Spectral gap of a quantum graph with twelve vertices and 20 wires

The wires are AB, AD, AE, AK, BC, BD, BE, CE, CF, DG, DI, DK, EG, GH, HI, HJ, HK, IJ, IK, JL of length 1. The Hamiltonian is −d²/dx², with ψ continuous and outgoing slopes that add up to zero at each vertex, so λ₁ = 0. Bound the gap λ₂. Does deleting a wire raise it or lower it?

Bounds are rounded outwards (lower ones down, upper ones up). Percentages and ratios come from the printed bounds.

Cutting CF or JL disconnects the graph, so rearrangement compares it only with an interval of the same length 20 (Nicaise): λ₂ ≥ π²/400 ≥ 0.0246.

From above, take ψ linear on each wire, with A = −2, B = −4, C = −7, D = 0, E = −4, F = −9, G = 0, H = 4, I = 4, J = 7, K = 2, L = 9.

wire | ℓ | ∫ψ′² | ∫ψ | ∫ψ²
AB | 1 | 4 | −3 | 28/3
AD | 1 | 4 | −1 | 4/3
AE | 1 | 4 | −3 | 28/3
AK | 1 | 16 | 0 | 4/3
BC | 1 | 9 | −11/2 | 31
BD | 1 | 16 | −2 | 16/3
BE | 1 | 0 | −4 | 16
CE | 1 | 9 | −11/2 | 31
CF | 1 | 4 | −8 | 193/3
DG | 1 | 0 | 0 | 0
DI | 1 | 16 | 2 | 16/3
DK | 1 | 4 | 1 | 4/3
EG | 1 | 16 | −2 | 16/3
GH | 1 | 16 | 2 | 16/3
HI | 1 | 0 | 4 | 16
HJ | 1 | 9 | 11/2 | 31
HK | 1 | 4 | 3 | 28/3
IJ | 1 | 9 | 11/2 | 31
IK | 1 | 4 | 3 | 28/3
JL | 1 | 4 | 8 | 193/3
all | 20 | 148 | 0 | 1042/3

Its mean is zero, so λ₂ ≤ 148/(1042/3) = 222/521 ≤ 0.4262.

On all such functions, ∫ψ′² − 0.42∫ψ² has the diagonal (3.44, 3.44, 2.58, 4.3, 3.44, 0.86, 2.58, 3.44, 3.44, 2.58, 3.44, 0.86) and the off-diagonals −1.07 for ℓ = 1. Of its pivots 3.44, 3.11, 2.21, 3.23, 0.855, −0.511, 4.37, 3.18, 3.03, 1.58, 2.64, 0.024, one is negative, so these functions' gap exceeds 0.42. The rest of a general ψ vanishes at the vertices, adds its energy without a cross term, and costs at least π². By Cauchy–Schwarz, 1/λ₂ ≤ 1/0.42 + 1/π², so λ₂ ≥ 0.4028. Dividing the wires into equal elements, the same two arguments give:

length | nodes | lower | upper | width/upper | time
1 | 12 | 0.407 | 0.426 | 4.5% | 1 ms
1/2 | 32 | 0.4104 | 0.4148 | 1.1% | 2 ms
1/4 | 72 | 0.4109 | 0.4121 | 0.29% | 3 ms
1/8 | 152 | 0.41114 | 0.41141 | 0.066% | 20 ms

On a wire of length ℓ, a solution of energy k² is fixed by its end values, which allows an exact count. The number of levels below k² is Σ⌊kℓ/π⌋ plus the number of negative Gaussian pivots of the vertex matrix with diagonal Σ cot kℓ and off-diagonals −1/sin kℓ.

Here every kℓ is below π, so only the pivots count.

k | pivots, A to L | count
0.64124 | 5.36, 4.84, 3.44, 5.02, 1.29, −0.875, 6.63, 4.94, 4.70, 2.44, 3.98, 3.5×10⁻⁶ | 1
0.64125 | 5.36, 4.84, 3.44, 5.02, 1.29, −0.875, 6.63, 4.94, 4.70, 2.44, 3.98, −9.3×10⁻⁵ | 2

The count alone gives 0.411188 ≤ λ₂ ≤ 0.411202, and its lower bound is 17 times the first one.

Deleting a wire removes both a connection and some length. The same count is repeated for each wire that lies on a loop.

deleted | trial ψ at its vertices | new λ₂ ≥ | new λ₂ ≤ | change of midpoint
AK | −2, 2 | 0.34196 | 0.34197 | −17%
BD | −4, 0 | 0.34150 | 0.34151 | −17%
DI | 0, 4 | 0.34150 | 0.34151 | −17%
EG | −4, 0 | 0.32444 | 0.32445 | −21%
GH | 0, 4 | 0.32444 | 0.32445 | −21%
BC | −4, −7 | 0.38241 | 0.38242 | −7.0%
CE | −7, −4 | 0.38281 | 0.38282 | −6.9%
HJ | 4, 7 | 0.38281 | 0.38282 | −6.9%
IJ | 4, 7 | 0.38241 | 0.38242 | −7.0%
AB | −2, −4 | 0.39834 | 0.39836 | −3.1%
AD | −2, 0 | 0.39574 | 0.39575 | −3.8%
AE | −2, −4 | 0.39652 | 0.39653 | −3.6%
DK | 0, 2 | 0.39574 | 0.39575 | −3.8%
HK | 4, 2 | 0.39652 | 0.39653 | −3.6%
IK | 4, 2 | 0.39834 | 0.39836 | −3.1%
BE | −4, −4 | 0.43117 | 0.43118 | +4.9%
DG | 0, 0 | 0.41118 | 0.41119 | unresolved
HI | 4, 4 | 0.43117 | 0.43118 | +4.9%

Among these, the largest rise is 4.9%, for BE or HI, and the largest fall is 21%, for EG or GH.